Two-photon Rabi model: can a converged truncation be trusted?

A doublet (σz = ±1, σ₊ = σ₋† = |↑⟩⟨↓|) couples to an untruncated oscillator a. In units of a's quantum,
H = a†a + 10σz + 0.52(a² + a†²)(σ₊ + σ₋).
Among the states that H connects to |1,↓⟩ (one quantum), the lowest level seems to settle when a few are kept. Is that plateau the sector's ground energy?

Bounds are rounded outwards (lower ones down, upper ones up).

a²σ₊ annihilates |1,↓⟩, and a†²σ₊ and a†²σ₋ alternately generate |1,↓⟩, |3,↑⟩, |5,↓⟩, |7,↑⟩, |9,↓⟩, …. In this chain d(n) = ⟨n|H|n⟩ and β(n) = ⟨n−1|H|n⟩², counting sites from 0.
|4j+1,↓⟩: d(2j) = (4j+1) − 10 = 4j − 9, β(2j) = 0.2704(4j+1)(4j).
|4j+3,↑⟩: d(2j+1) = (4j+3) + 10 = 4j + 13, β(2j+1) = 0.2704(4j+3)(4j+2).
Thus d = −9, 13, −5, 17, −1, 21, 3, 25, … and β = 0, 1.6224, 5.408, 11.3568, 19.4688, 29.744, 42.1824, 56.784, ….

Cut after sites 1, 2, 3, 4, 6 and 8, the chain gives the upper bounds −9.07349989, −9.07818004, −9.07877866, −9.07884829, −9.07886102 and −9.07886141.

Further along, a flat wave of alternating sign has about this energy:
n | (d(n) + d(n+1))/2 | β(n+1) | β(n+2) | mean d minus both √β
2 | 6 | 11.3568 | 19.4688 | −1.78
4 | 10 | 29.744 | 42.1824 | −1.95
10 | 22 | 136.8224 | 162.24 | −2.43
20 | 42 | 488.3424 | 535.392 | −3.24
40 | 82 | 1840.3424 | 1930.656 | −4.84
100 | 202 | 11088.0224 | 11308.128 | −9.64
200 | 402 | 43806.4224 | 44242.848 | −17.6
400 | 802 | 174139.2224 | 175008.288 | −33.6
1000 | 2002 | 1084305.6224 | 1086472.608 | −81.6

Far out, d grows as 4j and √β as 2.08j. Put the amplitudes 1, −1, … on the 40 sites from n = 2j, which have 39 links between them. The energy is (Σd − 2Σ√β)/40:
j | Σd | Σ√β ≥ | energy ≤
20 | 4800 | 2443.71 | −2.1
100 | 17600 | 8933.33 | −6.6
200 | 33600 | 17045.33 | −12.2
400 | 65600 | 33269.33 | −23.4
2000 | 321600 | 163061.33 | −113.0
Its leading term is (4 − 78·2.08/40)j ≈ −0.0560j, which tends to −∞. So H has no lower bound in this sector, and −9.07886141 is not a ground-state energy.

Longer cuts give −9.07886141 after site 90, −10.53 after site 150 and −21 after site 300.